Free energy of a lattice gas with plaquette interactions

Each site of the infinite square lattice is empty (0) or occupied (1). Every 2×2 block has Boltzmann weight 1 with no particle, just an adjacent pair or just a diagonal pair; 2 with one particle, three particles or four particles. Bound κ = lim Z^(1/N), where Z sums these weights on a rectangle of N sites with free boundaries. The free energy per site is −kT ln κ.

Bounds are rounded outwards (lower ones down, upper ones up). Gaps and percentages come from the printed numbers.

Let λₙ and μₙ be the growth factors of Z per row on an open strip and on a cylinder, with rows of n sites. Building Z column by column instead uses a matrix S that is symmetric, because the weights are mirror symmetric. Rayleigh's principle for S, with half of a strip as trial vector, gives κ^(n−m) ≥ λₙ/λₘ for odd m < n, and tr Sⁿ gives κⁿ ≤ μₙ for even n (Calkin–Wilf).

Each growth factor is the top eigenvalue of a transfer matrix T. Rows equivalent under spatial symmetry form one class, as do those joined by a slash, which continue alike. Entry (i, j) sums the weights of all rows of class j that can follow one of class i.

Strip of 1, on 0, 1: T = [1 1; 1 1], so λ₁ = 2.
Strip of 2, on 00, 01, 11: T = [1 4 1; 2 2 2; 1 4 2] has the characteristic factor x³ − 5x² − 9x + 6, so λ₂ ≈ 6.2808.
Cylinder of 2, joined both ways round, on 00, 01, 11: T = [1 8 1; 4 2 4; 1 8 4] has the characteristic factor x³ − 7x² − 51x + 90, so μ₂ ≈ 10.917.
Strip of 3, on 000, 001, 010/101, 011, 111: T = [1 4 8 4 1; 2 5 4 5 2; 4 4 2 4 4; 2 5 4 6 4; 1 4 8 8 4] maps (39, 40, 41, 48, 57) to (776, 796, 818, 958, 1139), so 776/39 ≤ λ₃ ≤ 1139/57. Numerically, λ₃ ≈ 19.944.
Cylinder of 3, on 000, 001, 011, 111: T = [1 12 12 1; 4 9 9 4; 4 9 10 8; 1 12 24 8] maps (18, 19, 24, 35) to (569, 599, 763, 1102), so 1102/35 ≤ μ₃ ≤ 763/24. Numerically, μ₃ ≈ 31.627.
Strip of 4, on 0000, 0001, 0010, 0011, 0101, 0110, 0111, 1001, 1011, 1111: T = [1 4 8 4 16 4 4 4 8 1; 2 5 10 8 8 2 5 2 10 2; 4 10 5 4 4 4 10 4 5 4; 2 8 4 3 8 8 12 8 6 4; 8 8 4 8 2 2 8 2 4 8; 4 4 8 16 4 2 8 1 8 8; 2 5 10 12 8 4 12 2 12 8; 4 4 8 16 4 1 4 1 8 4; 4 10 5 6 4 4 12 4 6 8; 1 4 8 8 16 8 16 4 16 8] maps (32, 33, 34, 40, 35, 41, 49, 34, 41, 58) to (2038, 2090, 2155, 2530, 2216, 2612, 3105, 2143, 2606, 3684), so 2143/34 ≤ λ₄ ≤ 2612/41. Numerically, λ₄ ≈ 63.412.
Cylinder of 4, on 0000, 0001, 0011, 0101, 0111, 1111: T = [1 16 16 32 16 1; 4 25 16 8 25 4; 4 16 35 8 24 8; 16 16 16 2 16 16; 4 25 24 8 36 16; 1 16 32 32 64 16] maps (15, 16, 19, 17, 24, 34) to (1537, 1636, 1965, 1762, 2460, 3503), so 1636/16 ≤ μ₄ ≤ 1762/17. Numerically, μ₄ ≈ 102.85.

Each eigenvalue lies between a Rayleigh quotient and the largest ratio (Tv)ᵢ/vᵢ of a positive vector (Collatz–Wielandt), and what follows uses those enclosures unrounded, or the exact values. The table skips some odd n, takes the best m, and gives the least gap so far in ln κ over the estimated entropy, Δ ≈ 0.622 per site.
n | m | κ ≥ | κ ≤ | gap/Δ | time
2 | 1 | 3.1404 | 3.3041 | 8.2% | <0.01 s
3 | 1 | 3.1578 | – | 7.3% | <0.01 s
4 | 3 | 3.1794 | 3.1846 | 0.26% | <0.01 s
5 | 3 | 3.1799 | – | 0.24% | <0.01 s
6 | 5 | 3.18056 | 3.18079 | 0.012% | <0.01 s
8 | 7 | 3.180602 | 3.180614 | 0.00061% | <0.01 s
10 | 9 | 3.18060442 | 3.18060503 | 3.1×10⁻⁵% | 0.01 s
12 | 11 | 3.180604506 | 3.180604542 | 1.8×10⁻⁶% | 0.03 s
14 | 13 | 3.1806045106 | 3.1806045129 | 1.2×10⁻⁷% | 0.1 s

Parity matters here: λ₇/λ₆ = 3.180604560 exceeds κ and μ₃^(1/3) = 3.162 is below κ. In ln κ, the row n = 4 lies 0.061% of Δ below the best lower bound and 0.20% above the best upper one, whereas the naive λ₄^(1/4) = 2.822 lies 19% below the lower.

Altogether 1.15707127639 ≤ ln κ ≤ 1.15707127713. Averaging each interaction independently, like Pauling, gives κ ≈ 2 × 25/16 = 3.1250, whose logarithm lies 2.8% of Δ below the lower bound.